One electron on the bare nuclei of C₂H₄O₂ (SMILES C=C(O)O)

The 8 nuclei of C₂H₄O₂ are fixed by this idealized Z-matrix, in bohr and degrees:
C1
C2 C1 2.5
O3 C2 2.6 C1 123
O4 C2 2.6 C1 120 O3 180
H5 C1 2.05 C2 120 O3 180
H6 C1 2.05 C2 123 O3 0
H7 O3 1.85 C2 108 C1 0
H8 O4 1.85 C2 103 C1 180
One nonrelativistic electron in ℝ³ has H = −½Δ − Σ Zᵢ/rᵢ in atomic units. We enclose the deepest levels of this ion, C₂H₄O₂³¹⁺.

Bounds are rounded outwards (lower ones down, upper ones up). Percentages come from the printed numbers.

Near a nucleus Z, the other 7 attract by Φ + U₁ + U₂ + …, where the multipole Uₗ has the angular mean square (Mₗrˡ)²/(2l+1), so M₁ is the field. Its 1s level should be near e = −Z²/2 − Φ. Distances are shown rounded, but all sums use them unrounded.
C1: Φ = 6/2.5 + 8/4.48 + 8/4.42 + 2×1/2.05 + 1/4.55 + 1/5.83 ≈ 7.363, so e ≈ −25.363. The fields, 0.96 from C2, 0.41 from O4, 0.40 from O3, 0.24 from H5 and 3 more, combine to M₁ = 1.47; M₂ = 0.519 and M₃ = 0.224.
C2: Φ = 6/2.5 + 2×8/2.6 + 1/3.95 + 1/4.004 + 1/3.63 + 1/3.51 ≈ 9.617, so e ≈ −27.617. The fields, 1.2 from O3, 1.2 from O4, 0.96 from C1, 0.081 from H8 and 3 more, combine to M₁ = 0.239; M₂ = 0.685 and M₃ = 0.399.
O3: Φ = 6/4.48 + 6/2.6 + 8/4.43 + 1/6.33 + 1/5.05 + 1/1.85 + 1/4.23 ≈ 6.584, so e ≈ −38.584. The fields, 0.89 from C2, 0.41 from O4, 0.30 from C1, 0.29 from H7 and 3 more, combine to M₁ = 1.50; M₂ = 0.436 and M₃ = 0.188.
O4: Φ = 6/4.42 + 6/2.6 + 8/4.43 + 1/4.85 + 1/6.32 + 1/5.96 + 1/1.85 ≈ 6.543, so e ≈ −38.543. The fields, 0.89 from C2, 0.41 from O3, 0.31 from C1, 0.29 from H8 and 3 more, combine to M₁ = 1.54; M₂ = 0.420 and M₃ = 0.184.

Cutting space into disjoint balls and their exterior, with Neumann conditions, lowers every level. For a nucleus alone in a ball of radius d, the slopes of hydrogen's regular s and p solutions at Zd give floors, in units of Z²: O (d = 1) has its first two levels above −0.501×64 and −0.159×64; C (d = 0.9) has its first two levels above −0.504×36 and −0.183×36; H (d = 0.5) has no level under −3.056. In C2's ball the others attract by at most Σ Z/(distance − 0.9) ≈ 6/1.6 + 2×8/1.7 + 1/3.05 + 1/3.10 + 1/2.73 + 1/2.61, which rounds up to 14.6. The exterior's potential is harmonic, so it is lowest on some ball's surface. For each ball, here are that attraction, the floors under its first two levels, and the floor under the potential on its surface.
ball | others | first | second | surface
C1 | 10.5 | −28.7 | −17.1 | −17.2
C2 | 14.6 | −32.8 | −21.2 | −21.3
O3 | 9.8 | −41.9 | −20.0 | −17.8
O4 | 9.7 | −41.8 | −19.9 | −17.7
H8 (the worst H) | 11.7 | −14.8 | – | −13.7
So at most 4 levels lie under ρ = −21.3, set by C2's surface, and the ground energy is at least −41.9, against −512 for the united atom.

With that count, Temple's lower bound lies about σ²/(−21.3 − e) under the energy of a trial function with variance σ². A plain 1s has σ² ≈ M₁²/Z² + 9M₂²/2Z⁴ + 45M₃²/Z⁶. The factor 1 + Σ Uₗ(1/(lZ²) + r/((l+1)Z)), over l ≤ L, cancels those multipoles and gains about 9M₁²/4Z⁴ + 15M₂²/2Z⁶ + 525M₃²/8Z⁸.
C1: σ² ≈ 1.47²/36 + 0.519²/288 + 0.224²/1037 ≈ 0.061, and with every remainder bounded it is at most 0.062, costing 0.062/4.06 = 0.015. Polarizing gains 0.0038 + 4.3×10⁻⁵ + 2.0×10⁻⁶, and leaves σ² ≤ 0.0016, 0.00024, 0.00016 for L = 1, 2, 3.
C2: σ² ≈ 0.239²/36 + 0.685²/288 + 0.399²/1037 ≈ 0.0034, and with every remainder bounded it is at most 0.0035, costing 0.0035/6.32 = 0.00055. Polarizing gains 9.9×10⁻⁵ + 7.5×10⁻⁵ + 6.2×10⁻⁶, and leaves σ² ≤ 0.0019, 0.00020, 1.4×10⁻⁵ for L = 1, 2, 3.
O3: σ² ≈ 1.50²/64 + 0.436²/910 + 0.188²/5825 ≈ 0.035, and with every remainder bounded it is at most 0.036, costing 0.036/17.3 = 0.0021. Polarizing gains 0.0012 + 5.4×10⁻⁶ + 1.4×10⁻⁷, and leaves σ² ≤ 0.00029, 2.1×10⁻⁵, 1.3×10⁻⁵ for L = 1, 2, 3.
O4: σ² ≈ 1.54²/64 + 0.420²/910 + 0.184²/5825 ≈ 0.037, and with every remainder bounded it is at most 0.038, costing 0.038/17.2 = 0.0022. Polarizing gains 0.0013 + 5.0×10⁻⁶ + 1.3×10⁻⁷, and leaves σ² ≤ 0.00028, 2.2×10⁻⁵, 1.5×10⁻⁵ for L = 1, 2, 3.

Lehmann's method treats the 4 functions together: if (H−λ)(H−ρ) is negative on the span of m of them, m levels lie between λ and ρ. Terms between sites are bounded by Cauchy–Schwarz. This and Ritz's upper bounds take 0.4 s of interval arithmetic. The table has each level's enclosure without polarization, its widths before rounding as L grows, and the best enclosure.
level | near | L=0 | widths at L=1, 2, 3 | best | width/Φ
1 | O3 | [−38.5857, −38.5835] | 2×10⁻⁵, 1×10⁻⁶, 7×10⁻⁷ | [−38.5848400, −38.5848393] | 1×10⁻⁵%
2 | O4 | [−38.5454, −38.5431] | 2×10⁻⁵, 1×10⁻⁶, 7×10⁻⁷ | [−38.5444746, −38.5444738] | 1×10⁻⁵%
3 | C2 | [−27.61780, −27.61724] | 0.0003, 3×10⁻⁵, 3×10⁻⁶ | [−27.617429, −27.617425] | 4×10⁻⁵%
4 | C1 | [−25.379, −25.363] | 0.0004, 5×10⁻⁵, 4×10⁻⁵ | [−25.36711, −25.36707] | 0.0005%

The O levels spread over at least 0.0403, from O3 up to O4. The C levels spread over at least 2.25, from C2 up to C1. To more digits C1's e is in [−25.3632453, −25.3632452], so level 4 lies between 0.00382 and 0.00387 below it. The balls' −41.9 was 8.6% too low.